Energy bounds for the spin-1 XX chain with bronze-mean bonds

An infinite chain has spins Sₙ of length 1 (ħ = 1). A bond of type A adds 0.25 (SˣₙSˣₙ₊₁ + SʸₙSʸₙ₊₁) to H, and one of type B adds SˣₙSˣₙ₊₁ + SʸₙSʸₙ₊₁. Each site adds 0.5 (Sᶻₙ)². The letters are those of the infinite word that A → AAAB, B → A generates. Bound the ground-state energy per site, e.

Bounds are rounded outwards (lower ones down, upper ones up). Gaps come from the printed bounds.

The word begins AAABAAABAAABAAAABAAABAAA. The letter counts transform by [[3, 1], [1, 0]], with leading eigenvalue (3 + √13)/2, so A and B have frequencies (1 + √13)/6 and (5 − √13)/6. Counting longer words in the substituted ones gives theirs likewise. Share each term equally among the windows of three spins that hold it. H is the sum of the windows' operators, so e is at least the mean of their lowest levels.

bonds | frequency | operator | lowest level
AA | (−2 + √13)/3 | 0.125 (Sˣ₁Sˣ₂ + Sʸ₁Sʸ₂) + 0.125 (Sˣ₂Sˣ₃ + Sʸ₂Sʸ₃) + (1/6) (Sᶻ₁)² + (1/6) (Sᶻ₂)² + (1/6) (Sᶻ₃)² | −0.1495
AB | (5 − √13)/6 | 0.125 (Sˣ₁Sˣ₂ + Sʸ₁Sʸ₂) + 0.5 (Sˣ₂Sˣ₃ + Sʸ₂Sʸ₃) + (1/6) (Sᶻ₁)² + (1/6) (Sᶻ₂)² + (1/6) (Sᶻ₃)² | −0.6134
BA | (5 − √13)/6 | 0.5 (Sˣ₁Sˣ₂ + Sʸ₁Sʸ₂) + 0.125 (Sˣ₂Sˣ₃ + Sʸ₂Sʸ₃) + (1/6) (Sᶻ₁)² + (1/6) (Sᶻ₂)² + (1/6) (Sᶻ₃)² | −0.6134

So e ≥ −0.3652.

On four spins equal shares give −0.3480. Shares may depend on the word, if they still add up along the chain. These optimized and rounded ones do better:

bonds | frequency | operator | lowest level
AAA | (−3 + √13)/2 | 0.05 (Sˣ₁Sˣ₂ + Sʸ₁Sʸ₂) + 0.15 (Sˣ₂Sˣ₃ + Sʸ₂Sʸ₃) + 0.05 (Sˣ₃Sˣ₄ + Sʸ₃Sʸ₄) + 0.25 (Sᶻ₂)² + 0.25 (Sᶻ₃)² | −0.1267
AAB | (5 − √13)/6 | 0.05 (Sˣ₁Sˣ₂ + Sʸ₁Sʸ₂) + 0.1 (Sˣ₂Sˣ₃ + Sʸ₂Sʸ₃) + 0.15 (Sˣ₃Sˣ₄ + Sʸ₃Sʸ₄) + 0.2 (Sᶻ₂)² + 0.15 (Sᶻ₃)² + 0.05 (Sᶻ₄)² | −0.2093
ABA | (5 − √13)/6 | 0.1 (Sˣ₁Sˣ₂ + Sʸ₁Sʸ₂) + 0.7 (Sˣ₂Sˣ₃ + Sʸ₂Sʸ₃) + 0.1 (Sˣ₃Sˣ₄ + Sʸ₃Sʸ₄) + 0.05 (Sᶻ₁)² + 0.3 (Sᶻ₂)² + 0.3 (Sᶻ₃)² + 0.05 (Sᶻ₄)² | −0.8159
BAA | (5 − √13)/6 | 0.15 (Sˣ₁Sˣ₂ + Sʸ₁Sʸ₂) + 0.1 (Sˣ₂Sˣ₃ + Sʸ₂Sʸ₃) + 0.05 (Sˣ₃Sˣ₄ + Sʸ₃Sʸ₄) + 0.05 (Sᶻ₁)² + 0.15 (Sᶻ₂)² + 0.2 (Sᶻ₃)² | −0.2093

So e ≥ −0.3253.

From above, cut the chain into blocks in symmetrized ground states, so that cut bonds average to zero. For example, open blocks have ground energies −0.112 for A, −1.000 for B, −0.334 for AAA, −1.201 for AAB and −1.182 for ABA. Optimized cuts give e ≤ −0.258 for blocks of up to 2 spins, −0.282 for 4, −0.291 for 6, −0.295 for 8 and −0.298 for 10. With up to six, the main blocks are AABAA (32% of the spins), BAAAB (32%) and AAAB (13%). After 6 substitutions A and B become blocks of 1549 and 469 spins that tile the chain with the frequencies of A and B. On them, matrix-product states of bond dimension 16 have energies of at most −477.68 and −143.70, so the mean energy over the mean length gives e ≤ −0.3082.

In the optimized lower bounds below, each window may pass to the next any operator on their common spins, which can beat the shares printed above. A gap is the distance to −0.3082, as a fraction of that bound's depth below the infinite-temperature energy of 1/3.

spins | words | equal shares | gap | optimized | gap | time
3 | 3 | −0.3652 | 8.9% | −0.343 | 5.4% | 0.3 s
4 | 4 | −0.3480 | 6.2% | −0.325 | 2.6% | 0.8 s
5 | 5 | −0.339 | 4.8% | −0.31611 | 1.2% | 7 s

Hence −0.31611 ≤ e ≤ −0.3082. The lower bound comes from the optimized windows of five spins in this table, by a separate certificate that is not printed.